Completing the square for H₈⁷⁺ as a square prism

Nuclei 1–4 (charge 1) are at height z = 0.32, 0.56 from the z axis, at azimuths 0°, 90°, 180° and 270°; nuclei 5–8 (charge 1) are at height z = −0.32, 0.56 from the z axis, at azimuths 0°, 90°, 180° and 270°. They are held fixed. An electron in ℝ³, at distances r₁, …, r₈ from them, has H = −½Δ − 1/r₁ − … − 1/r₈ in atomic units. We bound its ground energy E from below by an inequality that holds point by point.

Bounds are rounded outwards (lower ones down, upper ones up). Gaps, and the percentages of them closed, come from the printed numbers.

For any real vector field F, ‖∇ψ + Fψ‖² ≥ 0 shows that E is at least the infimum of W = V + ½div F − ½|F|², V being H's potential. With unit vectors uᵢ pointing away from the nuclei, div uᵢ = 2/rᵢ. So F = u₁ + u₂ + u₃ + u₄ + u₅ + u₆ + u₇ + u₈ cancels V exactly, but reaches |F| = 8 far away and proves only E ≥ −32.

The point group D₄h makes all 8 sites equivalent. The distances are
site | to 1 | to 2 | to 3 | to 4 | to 5 | to 6 | to 7 | to 8
1 | 0 | 0.792 | 1.12 | 0.792 | 0.64 | 1.02 | 1.29 | 1.02

Keep those cusps but let F = Σ fᵢuᵢ weaken with tᵢ = rᵢ/(rᵢ + 0.8). Then V + ½div F = Σ [(fᵢ − Zᵢ)/rᵢ + ½uᵢ·∇fᵢ], Zᵢ being the charges. Tuning the coefficients, and then searching among round ones nearby, gives
f₁ = 1 − 1.6t₁ − 3t₁² + 1.2t₁(t₂+t₄) + 0.1t₁t₃ + 0.8t₁t₅ + 0.7t₁(t₆+t₈) − 0.6t₁t₇,
and the others by symmetry. Far away every t is 1, so Σ fᵢ = 8×0.5 = 4 and W = −8. At some nearer points, in floating point, with W from the two rounded columns before it:
point | all tᵢ | all fᵢ | V + ½div F | ½F² | W
centroid | 0.45 0.45 0.45 0.45 0.45 0.45 0.45 0.45 | 0.50 0.50 0.50 0.50 0.50 0.50 0.50 0.50 | −9.070 | 0.000 | −9.070
midway 1–5 | 0.29 0.52 0.59 0.52 0.29 0.52 0.59 0.52 | 0.84 0.32 0.36 0.32 0.84 0.32 0.36 0.32 | −7.412 | 1.147 | −8.559
midway 1–2 | 0.33 0.33 0.53 0.53 0.48 0.48 0.58 0.58 | 0.76 0.76 0.37 0.37 0.43 0.43 0.31 0.31 | −7.567 | 1.230 | −8.797
midway 1–6 | 0.39 0.39 0.54 0.54 0.39 0.39 0.54 0.54 | 0.63 0.63 0.34 0.34 0.63 0.63 0.34 0.34 | −8.279 | 0.661 | −8.940
midway 1–3 | 0.41 0.41 0.41 0.41 0.52 0.52 0.52 0.52 | 0.60 0.60 0.60 0.60 0.38 0.38 0.38 0.38 | −8.308 | 0.662 | −8.970
At a nucleus W stays finite, but can depend on the direction of approach: −7.80 ± 0.85 at 1. The lowest value that a search finds is −9.127, at the distances 0.18, 0.91, 1.3, 0.91, 0.76, 1.2, 1.5, 1.2 from the nuclei. Points prove nothing between them, so interval arithmetic covers space, up to symmetry, with about 40000 boxes, and proves W ≥ −9.13 in all of them and beyond. Hence E ≥ −9.13.

W is concave in the coefficients, so tuning them is a convex problem. The proved floors below come from unrounded coefficients, tuned with a penalty on their size and a margin far away to spare boxes; the last column is the optimum without those, on sample points and uncertified. If ten million boxes give no proof, the penalty is raised, and the table counts only the last try. Gaps are measured from the top of −8.81495 ≤ E ≤ −8.81408, which 19 Sturmian shells give in 2.7 s.
terms in fᵢ | coefficients | E ≥ | gap/(−E) | boxes | time | optimum
tᵢ | 1 | −12.1 | 37% | 1000 | 0.2 s | −12.0
up to tᵢ² | 2 | −11.6 | 32% | 2000 | 0.2 s | −11.5
up to tᵢ⁴ | 4 | −9.66 | 9.6% | 20000 | 0.4 s | −9.64
up to tᵢ², tᵢtⱼ | 7 | −9.07 | 2.9% | 200000 | 1.8 s | −9.04
up to tᵢ³, tᵢtⱼ | 8 | −8.869 | 0.62% | 3000000 | 18 s | −8.868
up to tᵢ⁴, tᵢtⱼ, tᵢ²tⱼ, tᵢtⱼ² | 19 | −8.832 | 0.20% | 3000000 | 25 s | −8.829

From the optimum −11.5, two more powers of tᵢ close 69% of the gap, and the products tᵢtⱼ instead close 92%. In the second row, 96% of the optimum's Lagrange multipliers sit within 0.04 of {1–8}, where W swings over −9.54 ± 1.95 with the direction. With the products that swing is ± 0.83. Leaving out one product and its symmetric partners lowers the optimum −9.04 to −9.11 for t₁t₂ (0.792 apart) and −9.10 for t₁t₅ (0.64 apart), but widens the fourth row's optimal gap by under a fifth for t₁t₃ (1.12 apart), t₁t₆ (1.02 apart) or t₁t₇ (1.29 apart).